A one-dimensional cluster A₃BC with contact forces

The real line holds three bosons A of mass 2, one particle B of mass 1 and one particle C of mass 4. H = Σpᵢ²/2mᵢ + Σgᵢⱼδ(xᵢ − xⱼ) over ten pairs (ħ = 1), where g(AA) = −1, g(AB) = −4, g(AC) = −3 and g(BC) = 1. Is A₃BC stable, and where is the bottom E of its spectrum?

Decimal bounds, including those on the margin of stability, are rounded outwards (lower ones down, upper ones up). Percentages come from the printed bounds.

A pair of reduced mass μ has the cusp exp(−κ|x|), with κ = −μg: κ(AA) = 1 × 1 = 1, κ(AB) = 4 × 2/3 = 8/3, κ(AC) = 3 × 4/3 = 4 and κ(BC) = −1 × 4/5 = −4/5. So A₂ is bound at −½ × 1 × 1 = −1/2, AB is bound at −½ × 8/3 × 4 = −16/3 and AC is bound at −½ × 4 × 3 = −6.

Hall–Post: the internal kinetic energy is the sum of the pairs' relative ones with weights (mᵢ + mⱼ)/11, and each weight divides that pair's energy. Dropping the BC repulsion leaves E ≥ −3 × (1/2)/(4/11) − 3 × (16/3)/(3/11) − 3 × 6/(6/11) = −2299/24 ≥ −95.7917.

Barta: E is at least the least Hψ/ψ of any positive ψ. The product ψ of the ten cusps cancels every δ, and decays in each gap at the rate a = Σκ of the pairs spanning it. With vᵢ = −∂ᵢ ln ψ/mᵢ, the ten orderings up to reflection have
ordering | a | v | Hψ/ψ = −Σ½mv² | probability, rounded to sum to 1
AAABC | 26/3, 46/3, 20, 56/5 | −13/3, −10/3, −7/3, 44/5, 14/5 | −1346/15 | 0.0413
AAACB | 26/3, 46/3, 20, 36/5 | −13/3, −10/3, −7/3, 16/5, 36/5 | −1226/15 | 0.0642
AABAC | 26/3, 46/3, 178/15, 56/5 | −13/3, −10/3, 52/15, 1/3, 14/5 | −2326/45 | 0.0696
AABCA | 26/3, 46/3, 178/15, 26/3 | −13/3, −10/3, 52/15, 4/5, 13/3 | −2518/45 | 0.0899
AACAB | 26/3, 46/3, 158/15, 36/5 | −13/3, −10/3, 6/5, 5/3, 36/5 | −922/15 | 0.1220
AACBA | 26/3, 46/3, 158/15, 26/3 | −13/3, −10/3, 6/5, 28/15, 13/3 | −2398/45 | 0.1013
ABAAC | 26/3, 158/15, 178/15, 56/5 | −13/3, −28/15, −2/3, 1/3, 14/5 | −1654/45 | 0.1013
ABACA | 26/3, 158/15, 178/15, 26/3 | −13/3, −28/15, −2/3, 4/5, 13/3 | −1846/45 | 0.1309
ACAAB | 26/3, 178/15, 158/15, 36/5 | −13/3, −4/5, 2/3, 5/3, 36/5 | −246/5 | 0.1576
BAAAC | 36/5, 158/15, 178/15, 56/5 | −36/5, −5/3, −2/3, 1/3, 14/5 | −674/15 | 0.1219
The least value, in AAABC, proves E ≥ −1346/15 ≥ −89.7334. The probabilities go as 1/Πa, and averaging with their unrounded values gives E ≤ −52.8025.

The v need not be a gradient. Squaring ∂ᵢ + mᵢvᵢ proves E ≥ −max Σ½mv² whenever the separation speeds of two neighbours, before and after their exchange, add up to at least −2g: 2 for AA, 8 for AB, 6 for AC and −2 for BC. The optimum rounds to this, with v reversed and negated in mirror images.
ordering | v | Σ½mv²
AAABC | −3.56, −2.56, −1.56, 6.87, 2.12 | 54.24805
AAACB | −3.73, −2.73, −1.73, 2.72, 5.47 | 54.11595
AABAC | −4.49, −3.49, 1.45, 1.02, 3.13 | 54.02565
AABCA | −4.21, −3.21, 2.95, 0.68, 4.57 | 54.18915
AACAB | −4.03, −3.03, 0.71, 2.26, 6.73 | 54.18405
AACBA | −4.23, −3.23, 1, 1.27, 4.8 | 54.17225
ABAAC | −5.23, −3.33, −0.27, 0.73, 3.21 | 54.11135
ABACA | −5.13, −2.46, −0.62, 1.15, 4.67 | 54.181
ACAAB | −4.33, −1.22, 1.04, 2.04, 7.37 | 54.12735
BAAAC | −7.87, −1.77, −0.77, 0.23, 3.12 | 54.21595
In ACAAB, for instance, AC has 3.11 + 2.89 = 6 with CAAAB, CA has 2.26 + 3.74 = 6 with AACAB, AA has 2 × 1 = 2 and AB has 5.33 + 2.67 = 8 with ACABA. Hence E ≥ −54.24805.

For an upper bound, let the rate in a gap depend freely on the two groups that it separates: a = 8.9 for A–A₂BC, 7.1 for B–A₃C, 11.8 for C–A₃B, 15 for A₂–ABC, 11.3 for AB–A₂C, 12.8 for AC–A₂B and 18.5 for BC–A₃.
ordering | probability | v | Σ½mv² | contacts Σga
AAABC | 0.0477 | −4.45, −3.05, −1.75, 6.7, 2.95 | 72.02 | −8.9 − 15 − 74 + 11.8 = −86.1
AAACB | 0.0793 | −4.45, −3.05, −1.75, 2.85, 7.1 | 73.62 | −8.9 − 15 − 55.5 + 7.1 = −72.3
AABAC | 0.0689 | −4.45, −3.05, 2.2, 0.5, 2.95 | 49.18 | −8.9 − 60 − 51.2 − 35.4 = −155.5
AABCA | 0.0914 | −4.45, −3.05, 2.2, 0.975, 4.45 | 53.23 | −8.9 − 60 + 12.8 − 26.7 = −82.8
AACAB | 0.1297 | −4.45, −3.05, 0.925, 2.1, 7.1 | 60.43 | −8.9 − 45 − 33.9 − 28.4 = −116.2
AACBA | 0.1035 | −4.45, −3.05, 0.925, 2.4, 4.45 | 53.50 | −8.9 − 45 + 11.3 − 35.6 = −78.2
ABAAC | 0.0915 | −4.45, −2.4, −0.75, 0.5, 2.95 | 40.90 | −35.6 − 45.2 − 12.8 − 35.4 = −129
ABACA | 0.1213 | −4.45, −2.4, −0.75, 0.975, 4.45 | 44.95 | −35.6 − 45.2 − 38.4 − 26.7 = −145.9
ACAAB | 0.1520 | −4.45, −0.975, 0.75, 2.1, 7.1 | 51.88 | −26.7 − 38.4 − 11.3 − 28.4 = −104.8
BAAAC | 0.1147 | −7.1, −2.1, −0.75, 0.5, 2.95 | 47.83 | −28.4 − 11.3 − 12.8 − 35.4 = −87.9
The unrounded entries give E ≤ −53.3356, and sums of 3, 8 and 24 such functions, with identical particles told apart and then symmetrized, give −53.4650, −53.6112 and −53.6785 (2.3 s).

Against E ≤ −53.6785, relative gaps are 78% for Hall–Post, 67% for Barta and 0.90% for the unrounded v, whose bound is −54.1590 (30 ms). Dropping the BC repulsion lowers that to −57.672. Uncertified, the optimum's multipliers (and the trial state) give probability 0.149 (0.151) to ACAAB, 0.143 (0.139) to AACAB and 0.107 (0.117) to ABACA, the trial state's three likeliest orderings, while ⟨δ⟩ is 3.98 (4.04) for AA, 4.18 (4.10) for AB, 5.49 (5.50) for AC and 3.25 (3.37) for BC.

The same bound on the fragments gives thresholds of at least −28.9413 for A + A₂BC, at least −26.8548 for B + A₃C, at least −26.6129 for C + A₃B, at least −20.1450 for AC + A₂B, at least −20.1253 for AB + A₂C, at least −11.1652 for A₂ + ABC and −2 for BC + A₃. So A₃BC is stable, by at least 24.7372, or about 46% of |E|.